Rydberg blockade on a 21-site patch of the maple-leaf lattice, at detuning Δ = 0.5

21 atoms sit on a triangular grid of spacing 1 (dots are empty):
 1   .   .   .   .   .   .
   2   3   4   .   5   .
 .   .   6   7   8   .   .
   9  10  11  12  13   .
 .   .   .   .  14  15  16
   .   .  17  18  19  20
 .   .   .   .  21   .   .
A radius of 1.9 blockades 62 pairs. No such pair may be doubly excited. In units of half the Rabi frequency, H = −Σ σˣᵢ − Δk on the allowed configurations, where k counts excited atoms and Δ = 0.5. Bound the lowest energy E₀.

Bounds, including those on Hψ/ψ, ⟨k⟩ and the cliques' levels, are rounded outwards (lower ones down, upper ones up). Widths come from the printed bounds.

Keeping the blockade only inside the cliques {1,2,3}, {4}, {5,7,8,13}, {6,9,10}, {11,12}, {14,17,18,21}, {15,16,19,20} enlarges the space, which can only lower the energy. Each clique is then a superatom whose drive grows as √size, with lowest level −(0.5 + √(0.25 + 4×4))/2 > −2.266, −(0.5 + √(0.25 + 4×3))/2 = −2, −(0.5 + √(0.25 + 4×2))/2 > −1.687 and −(0.5 + √(0.25 + 4×1))/2 > −1.281, so E₀ ≥ −3×2.266 − 2×2 − 1.687 − 1.281 = −13.766.

Off-diagonal elements are ≤ 0, so E₀ ≥ min Hψ/ψ for any ψ > 0 (Barta). The N(k) configurations with k excitations leave at most F(k) atoms free to be excited. Take ψ = 0.67ᵏ. Then Hψ/ψ (last column) is lowest for an excited set that leaves the most free:
k | N | such a set | its free atoms | F | −k/0.67 − 0.5k − 0.67F ≥
0 | 1 | {} | {1…21} | 21 | −14.07
1 | 21 | {1} | {4…21} | 18 | −14.06
2 | 148 | {1,9} | {4,5,7,8,11…21} | 15 | −14.04
3 | 440 | {1,4,5} | {9,10,12,14…21} | 11 | −13.35
4 | 596 | {1,4,5,9} | {12,14…21} | 9 | −14.01
5 | 371 | {1,4,5,9,12} | {16,17,19,20,21} | 5 | −13.32
6 | 102 | {1,4,5,9,12,17} | {16,19,20} | 3 | −13.97
7 | 12 | {1,4,5,9,12,16,17} | {} | 0 | −13.95
So this ψ gives E₀ ≥ −14.07. From above, ψ = 0.65ᵏ weights the rows by N×0.4225ᵏ ≈ 1, 8.87, 26.4, 33.2, 19.0, 4.99, 0.580, 0.0288. The unrounded weights give ⟨k⟩ ≥ 2.826, so E₀ ≤ −(0.5 + 2/0.65)⟨k⟩ ≤ −10.10.

Now let ψ be any function of k. Barta gives E₀ ≥ −13.7 if every ratio r(k) = ψ(k+1)/ψ(k) has F(k)r(k) ≤ 13.7 − 0.5k − k/r(k−1). Rounding each down:
  r(0) = 13.7/21 → 0.652
  r(1) = (13.7 − 0.5 − 1/0.652)/18 → 0.648
  r(2) = (13.7 − 1 − 2/0.648)/15 → 0.64
  r(3) = (13.7 − 1.5 − 3/0.64)/11 → 0.682
  r(4) = (13.7 − 2 − 4/0.682)/9 → 0.648
  r(5) = (13.7 − 2.5 − 5/0.648)/5 → 0.696
  r(6) = (13.7 − 3 − 6/0.696)/3 → 0.693
and finally 13.7 − 3.5 − 7/0.693 ≈ 0.099 ≥ 0. This is a tridiagonal eigenproblem with squared off-diagonals (k+1)F(k) = 21, 36, 45, 44, 45, 30, 21. Rayleigh's upper bound replaces F(k) by its mean (k+1)N(k+1)/N(k), giving 21, 2²×148/21 ≈ 28.2, 3²×440/148 ≈ 26.8, 4²×596/440 ≈ 21.7, 5²×371/596 ≈ 15.6, 6²×102/371 ≈ 9.90, 7²×12/102 ≈ 5.76.

Barta's and Rayleigh's bounds, each optimized separately, with parameters counted after symmetry and widths relative to the 7.39 that driving provably gains below −3.5:
  ψ(k), from the two tridiagonal eigenvalues (7 parameters): [−13.6924, −10.1945], 47%
  a factor per excited atom (21 parameters, 0.1 s): [−12.8637, −10.8326], 27%
  × a function of k (27 parameters, 0.2 s): [−12.2225, −10.8454], 19%
  × a factor per free atom (46 parameters, 0.5 s): [−11.1756, −10.8847], 3.9%
  × pair factors at distance 2 in the blockade graph (119 parameters, 8 s): [−11.0049, −10.8882], 1.6%
  eigenvector (all 1691 configurations): [−10.8901, −10.8900]

Eigenvectors also give E₀ ≥ −10.0605 at Δ = 0.25 and −11.8399 at 0.75. By concavity in Δ, the ground state's ⟨k⟩ lies between 4(10.89 − 10.0605) = 3.318 and 4(11.8399 − 10.89) = 3.7996.